Lowest energy at 6 flux quanta per cell in an oblique lattice with plane group p1

A spinless charge in the infinite plane has H = (−i∇ − A)² + V, with

V = 0.2 C₁ − 0.3 C₂ + 0.1 C₃
C₁ = cos x
C₂ = cos y
C₃ = sin(x − y)

The coordinates are the phases bᵢ·r of the cell's reciprocal basis, so ∇² = ∂x² + 0.5∂x∂y + 1.25∂y², with energies in units of ħ²b₁²/2m. Reciprocal vectors G = (h, j) have integer entries, and |G|² = h² + 0.5hj + 1.25j². Lengths are in units of 1/b₁. The field B = curl A is uniform, and B times the cell's area is 2π × 6. Bound the bottom E₀ of the spectrum.

Bounds are rounded outwards (lower ones down, upper ones up) unless marked ≈, and the factors exp(−X/2) and √(1 − exp(−X)) below are rounded up. Percentages come from the printed numbers.

The cell's area is 4π²/√1.1875, so B ≈ 1.0406105, and without V the Landau levels are (2n + 1)B. Term by term V ≥ −(0.2×1 + 0.3×1 + 0.1×1) = −0.6, and subdividing the cell proves V ≥ v = −0.536. Hence E₀ ≥ B + v ≥ 0.504. By the diamagnetic inequality, E₀ is also at least its value with no field, which plane waves put above −0.058. To mix the two, let K = (−i∇ − A)² ≥ B and write H = 0.9K + (0.1K + V). The bracket is at least the bottom of −0.1∇² + V, which plane waves put above −0.300. So E₀ ≥ 0.9B − 0.300 ≥ 0.636, better than either.

Let P project on the lowest Landau level. It turns a wave exp(iG·r) into exp(−X/2) times a unitary, with X = |G|²/2B. These are the waves of V and V²:

wave | G² | sum of coefficients' sizes ≤ | X | exp(−X/2) ≤
C₁ | 1 | 1 | 0.4805 | 0.787
C₂ | 1.25 | 1 | 0.6006 | 0.741
C₃ | 1.75 | 1 | 0.8409 | 0.657
C₄ = sin x | 1 | 1 | 0.480 | 0.787
C₅ = sin y | 1.25 | 1 | 0.601 | 0.741
C₆ = cos(x − y) | 1.75 | 1 | 0.841 | 0.657
C₇ = cos(x + y) | 2.75 | 1 | 1.32 | 0.517
C₈ = cos 2x | 4 | 1 | 1.92 | 0.383
C₉ = sin(2x − y) | 4.25 | 1 | 2.04 | 0.361
C₁₀ = sin(x − 2y) | 5 | 1 | 2.402 | 0.301
C₁₁ = cos 2y | 5 | 1 | 2.402 | 0.301
C₁₂ = cos(2x − 2y) | 7 | 1 | 3.36 | 0.187

So ‖PVP‖ ≤ 0.2×0.787 + 0.3×0.741 + 0.1×0.657 = 0.4454. Each wave leaks out of the level with amplitude √(1 − exp(−X)), so the squared coupling to higher levels is at most (0.2×0.618 + 0.3×0.672 + 0.1×0.755)² ≤ 0.161. It's also at most ‖PV²P‖, and
V² = 0.07 − 0.03 C₄ − 0.02 C₅ − 0.06 C₆ − 0.06 C₇ + 0.02 C₈ + 0.02 C₉ − 0.03 C₁₀ + 0.045 C₁₁ − 0.005 C₁₂
makes that at most 0.07 + 0.03×0.787 + 0.02×0.741 + 0.06×0.657 + 0.06×0.517 + 0.02×0.383 + 0.02×0.361 + 0.03×0.301 + 0.045×0.301 + 0.005×0.187 ≤ 0.218. The two blocks of H are at least B − 0.4454 ≥ 0.5952 and 3B + v ≥ 2.5858. The 2×2 matrix with that diagonal and squared coupling 0.161 gives E₀ ≥ 0.517, which is no improvement. From above, the level's Gaussian state damps each wave by exp(−X). Centred at (7/6, 0)π, where C₁ ≈ −0.866, C₂ ≈ 1.000 and C₃ ≈ −0.500, it gives E₀ ≤ 0.748.

The unitaries for (1, 0) and (0, 1) commute up to exp(±2πi × 1/6), so they reduce to 6×6 clock and shift matrices, times phases exp(iθ₁) and exp(iθ₂). Now let P keep N levels. At each θ, Ritz's method gives an upper bound. Any E < (2N + 1)B + v is a lower one if no eigenvalue falls below it on subtracting [PV²P − (PVP)²]/[(2N + 1)B + v − E] (Schur). The best state's energy is stationary in θ, so a grid of half-spacing δ misses it by at most ½Σ|V(G)|(|h| + |j|)²δ² ≈ 0.450δ², an allowance that the lower bounds include.

N | (2N + 1)B + v | E₀ ≥ | E₀ ≤ | width/(B − E₀) | allowance for θ | time
1 | 2.59 | 0.716 | 0.734 | 5.6% | 0.00038 | 0.1 s
2 | 4.67 | 0.7210 | 0.7229 | 0.60% | 4.2×10⁻⁵ | 0.4 s
4 | 8.83 | 0.721320 | 0.721402 | 0.026% | 4.2×10⁻⁵ | 0.7 s
8 | 17.15 | 0.721323 | 0.721366 | 0.013% | 4.2×10⁻⁵ | 1.5 s

So 0.721323 ≤ E₀ ≤ 0.721366, and the lattice lowers the energy by between 0.319244 and 0.319288. The lowest level's upper bound alone finds 96% of the proved 0.319244. At other fields:

flux quanta | B | E₀ | B − E₀
0 | 0 | [−0.058, −0.057] | [0.057, 0.058]
3 | 0.5203 | [0.290, 0.293] | [0.227, 0.231]
6 | 1.0406105 | [0.721323, 0.721366] | [0.319244, 0.319288]
12 | 2.0812 | [1.674, 1.676] | [0.405, 0.408]